Four spin-½ fermions on a ring with a barrier

Four spin-½ fermions (ħ = m = 1) move in the continuum on a ring of circumference 6, with −3 ≤ x ≤ 3, in the potential v(x) = 2χ[−0.25, 0.25], where χ is 1 on its interval and 0 elsewhere. They have the softened dipolar repulsion w(r) = 0.5/(r² + 1)^(3/2) along the chord r = (6/π)|sin(πΔx/6)|. E is the lowest singlet without flux. What does a flux Φ of half a quantum do?

Bounds, including those on w and one-particle levels, are rounded outwards (lower ones down, upper ones up). Tabulated gaps come from the printed numbers.

The lowest one-particle levels are:
Φ | orbital | free wavenumber | energy to first order in v | certified at least
0 | 1 | 0 | 0 + 0.167 | 0.085
0 | 2, 3 | ±(1/3)π | 0.548 + 0.167 ± 0.159 | 0.555, 0.832
0 | 4, 5 | ±(2/3)π | 2.193 + 0.167 ± 0.138 | 2.219, 2.514
½ | 1, 2 | ±(1/6)π | 0.137 + 0.167 ± 0.165 | 0.138, 0.353
½ | 3, 4 | ±(1/2)π | 1.234 + 0.167 ± 0.150 | 1.249, 1.547
Dropping w gives E ≥ 2 × 0.085 + 2 × 0.555 = 1.280, and w ≥ w(6/π) ≥ 0.049 for each of six pairs raises that to 1.574.

A preliminary trial state gives E ≤ 2.18. Bazley's inequality w ≥ P[P(w + c)⁻¹P]⁻¹P − c holds for any projection P and shift c > 0. If P keeps the orbital products with energy under the cutoff 2.18 + 6c, all others stay at or above 2.18, and a finite matrix gives the bound. Projected singly, the pairs in the orbitals (1,1,2,2), even or odd under exchange, would trade means for harmonic means:
pair | number | ⟨w⟩ | 1/⟨1/(w + 0.1)⟩ − 0.1
(1,1) even | 1 | 0.195 | 0.135
(1,2) odd | 3 | 0.177 − 0.094 ≈ 0.083 | 0.074
(1,2) even | 1 | 0.177 + 0.094 ≈ 0.271 | 0.209
(2,2) even | 1 | 0.196 | 0.126
First order is about 1.280 + 0.195 + 3 × 0.083 + 0.271 + 0.196 ≈ 2.191. The cutoff 2.78 keeps six singlets and gives 2.062. The best trial state's main configurations in the first eight orbitals have these uncertified weights.
orbitals | energy | in that matrix's lowest state | in the best trial state
(1,1,2,2) | 2 × 0.085 + 2 × 0.555 = 1.280 | 0.9946 | 0.9868
(1,2,2,3) | 0.085 + 2 × 0.555 + 0.832 = 2.027 | 0.0030 | 0.0050
(1,1,3,3) | 2 × 0.085 + 2 × 0.832 = 1.834 | 0.0007 | 0.0029
(2,2,3,3) | 2 × 0.555 + 2 × 0.832 = 2.774 | 0.0017 | 0.0020
(1,2,3,4) | 0.085 + 0.555 + 0.832 + 2.219 = 3.691 | left out | 0.0016
(1,1,2,4) | 2 × 0.085 + 0.555 + 2.219 = 2.944 | left out | 0.0008
(1,1,4,4) | 2 × 0.085 + 2 × 2.219 = 4.608 | left out | 0.0002
all others | – | under 0.0005 | 0.0007

Rayleigh–Ritz gives upper bounds, and gaps are relative to w's effect, 0.895.
c | cutoff | states | lower | upper | gap | time
0.1 | 2.78 | 6 | 2.06 | 2.19 | 15% | 0.10 s
0.3 | 3.98 | 15 | 2.146 | 2.180 | 3.8% | 0.12 s
0.7 | 6.38 | 45 | 2.1685 | 2.1765 | 0.89% | 0.15 s
1.5 | 11.18 | 152 | 2.1745 | 2.1757 | 0.13% | 0.24 s
3 | 20.18 | 518 | 2.175385 | 2.175479 | 0.011% | 0.58 s
5 | 32.18 | 1346 | 2.175433 | 2.175471 | 0.0042% | 2.1 s
At the fixed cutoff 20.18, c = 0.15 gives 2.174924, c = 1.5 gives 2.175333, c = 3 gives 2.175385 and c = 3.3 gives only the omitted states' 20.18 − 6 × 3.3 = 0.38. Altogether 2.175433 ≤ E ≤ 2.175471. Even without w, the enclosures of the orbital energies would leave a gap of 2.6×10⁻⁵.

The same method encloses the other states.
state | bound without w | main orbitals and weight | lower | upper | minus E
lowest triplet at Φ = 0 | 1.557 | (1,1,2,3), over 99% | 2.38813 | 2.38828 | [0.212659, 0.212847]
lowest quintet at Φ = 0 | 3.691 | (1,2,3,4), over 99% | 4.366974 | 4.367053 | [2.191503, 2.191620]
lowest singlet at Φ = ½ | 0.982 | (1,1,2,2), 99% | 1.858305 | 1.858378 | [−0.317166, −0.317055]
lowest triplet at Φ = ½ | 1.878 | (1,1,2,3), 99% | 2.71700 | 2.71711 | [0.541529, 0.541677]
lowest quintet at Φ = ½ | 3.287 | (1,2,3,4), over 99% | 3.966041 | 3.966141 | [1.790570, 1.790708]
The flux lowers the ground state by between 0.317055 and 0.317166. The ground state is a singlet at both fluxes.

Other repulsions give:
w | ground state at Φ = 0 | at Φ = ½ | shift
0.05/(r² + 1)^(3/2) | singlet [1.37203, 1.37207] | singlet [1.07359, 1.07367] | [−0.29848, −0.29836]
0.125/(r² + 1)^(3/2) | singlet [1.50799, 1.50803] | singlet [1.20605, 1.20613] | [−0.30198, −0.30186]
0.25/(r² + 1)^(3/2) | singlet [1.73266, 1.73272] | singlet [1.42526, 1.42535] | [−0.30746, −0.30731]
0.75/(r² + 1)^(3/2) | singlet [2.61018, 2.61034] | singlet [2.28468, 2.28487] | [−0.32566, −0.32531]